Anisotropic two-photon Rabi model: which of two sectors lies lower

A doublet (σz = ±1, σ₊ = σ₋† = |↑⟩⟨↓|) couples to an untruncated oscillator a. In units of a's quantum,
H = a†a + 0.5σz + 0.4(a²σ₊ + a†²σ₋) + 0.25(a†²σ₊ + a²σ₋).
E₁ is the lowest energy among the states that H connects to |0,↓⟩ (no quanta), and E₂ the same for |1,↓⟩. Enclose E₂ − E₁.

Bounds are rounded outwards (lower ones down, upper ones up), and pivots are rounded down. Gaps come from the printed numbers.

First sector. a²σ₊ annihilates |0,↓⟩, and a†²σ₊ and a†²σ₋ alternately generate |0,↓⟩, |2,↑⟩, |4,↓⟩, |6,↑⟩, |8,↓⟩, …. In this chain d(n) = ⟨n|H|n⟩ and β(n) = ⟨n−1|H|n⟩², counting sites from 0.
|4j,↓⟩: d(2j) = 4j − 0.5, β(2j) = 0.16(4j)(4j−1).
|4j+2,↑⟩: d(2j+1) = (4j+2) + 0.5 = 4j + 2.5, β(2j+1) = 0.0625(4j+2)(4j+1).
Thus d = −0.5, 2.5, 3.5, 6.5, 7.5, 10.5, 11.5, 14.5, … and β = 0, 0.125, 1.92, 1.875, 8.96, 5.625, 21.12, 11.375, ….

Second sector. a²σ₊ annihilates |1,↓⟩, and a†²σ₊ and a†²σ₋ alternately generate |1,↓⟩, |3,↑⟩, |5,↓⟩, |7,↑⟩, |9,↓⟩, ….
|4j+1,↓⟩: d(2j) = (4j+1) − 0.5 = 4j + 0.5, β(2j) = 0.16(4j+1)(4j).
|4j+3,↑⟩: d(2j+1) = (4j+3) + 0.5 = 4j + 3.5, β(2j+1) = 0.0625(4j+3)(4j+2).
Thus d = 0.5, 3.5, 4.5, 7.5, 8.5, 11.5, 12.5, 15.5, … and β = 0, 0.375, 3.2, 2.625, 11.52, 6.875, 24.96, 13.125, ….

In the first sector, ψ = (20, −3, 1) has Σψ² = 410 and Σdψ² = −200 + 22.5 + 3.5 = −174, and the links subtract 2(60√0.125 + 3√1.92) ≥ 50.74, so ⟨H⟩ ≤ (−174 − 50.74)/410 ≤ −0.548. For any weight q > 0, a link can lower the energy by at most qψ(n)² + (β/q)ψ(n−1)², by a completed square. So H ≥ diag R, with R(n) = d(n) − q(n) − β(n+1)/q(n+1) and q(0) = 0. In the second sector, q(2j) = 0.625(4j+1) and q(2j+1) = 0.625(4j+3) give, for n ≥ 1,
R(2j) = 4j + 0.5 − 0.625(4j+1) − 0.1(4j+2) = 1.1j − 0.325,
R(2j+1) = 4j + 3.5 − 0.625(4j+3) − 0.256(4j+4) = 0.476j + 0.601.
Beyond site 3, R(n) ≥ R(5) = 1.553 ≥ x = 0.335, so there the pivots of H − x, eliminated inwards by p(n) = d(n) − x − β(n+1)/p(n+1), are at least q(n). From q(4) = 5.625, rounding down:
p(3): 7.165 − 11.52/5.625 → 5.117
p(2): 4.165 − 2.625/5.117 → 3.652
p(1): 3.165 − 3.2/3.652 → 2.288
p(0): 0.165 − 0.375/2.288 → 0.001
All are positive, so E₂ ≥ 0.335 > −0.548 ≥ E₁.

Conversely, for E₂, ψ = (50, −13, 6, −1) has Σψ² = 2706 and Σdψ² = 1250 + 591.5 + 162 + 7.5 = 2011, and the links subtract 2(650√0.375 + 78√3.2 + 6√2.625) ≥ 1094.5, so ⟨H⟩ ≤ (2011 − 1094.5)/2706 ≤ 0.339. For E₁, q(2j) = 0.625(4j) and q(2j+1) = 0.625(4j+2) give
R(2j) = 4j − 0.5 − 0.625(4j) − 0.1(4j+1) = 1.1j − 0.6,
R(2j+1) = 4j + 2.5 − 0.625(4j+2) − 0.256(4j+3) = 0.476j + 0.482.
Beyond site 3, R(n) ≥ R(5) = 1.434 ≥ x = −0.551, and from q(4) = 5:
p(3): 7.051 − 8.96/5 → 5.259
p(2): 4.051 − 1.875/5.259 → 3.694
p(1): 3.051 − 1.92/3.694 → 2.531
p(0): 0.051 − 0.125/2.531 → 0.001
Hence 0.883 ≤ E₂ − E₁ ≤ 0.339 + 0.551 = 0.89.

With more digits, and the two gaps' sum relative to the splitting of about 0.886:
last site kept | E₁ | E₂ | both gaps/splitting | decided | time
1 | [−0.555, −0.541] | [0.325, 0.380] | 0.078 | yes | 8 ms
2 | [−0.5499, −0.5485] | [0.3346, 0.3430] | 0.011 | yes | 8 ms
3 | [−0.54942, −0.54918] | [0.3360, 0.3383] | 0.0029 | yes | 6 ms
4 | [−0.549329, −0.549308] | [0.33669, 0.33694] | 3.1e-4 | yes | 6 ms
5 | [−0.5493236, −0.5493195] | [0.336735, 0.336798] | 7.6e-5 | yes | 7 ms
So 0.886054 ≤ E₂ − E₁ ≤ 0.886122 from the last row, against 1 without the coupling. The last row's upper states have ⟨a†a⟩ ≈ 0.0496 and ⟨σz⟩ ≈ −0.962, against ⟨a†a⟩ ≈ 1.20 and ⟨σz⟩ ≈ −0.867 (uncertified).

With the couplings scaled by λ:
λ | E₂ − E₁
0.25 | [0.994, 0.995]
0.5 | [0.977, 0.978]
0.75 | [0.944, 0.945]
1 | [0.886, 0.887]
1.25 | [0.772, 0.773]
1.5 | [0.450, 0.451]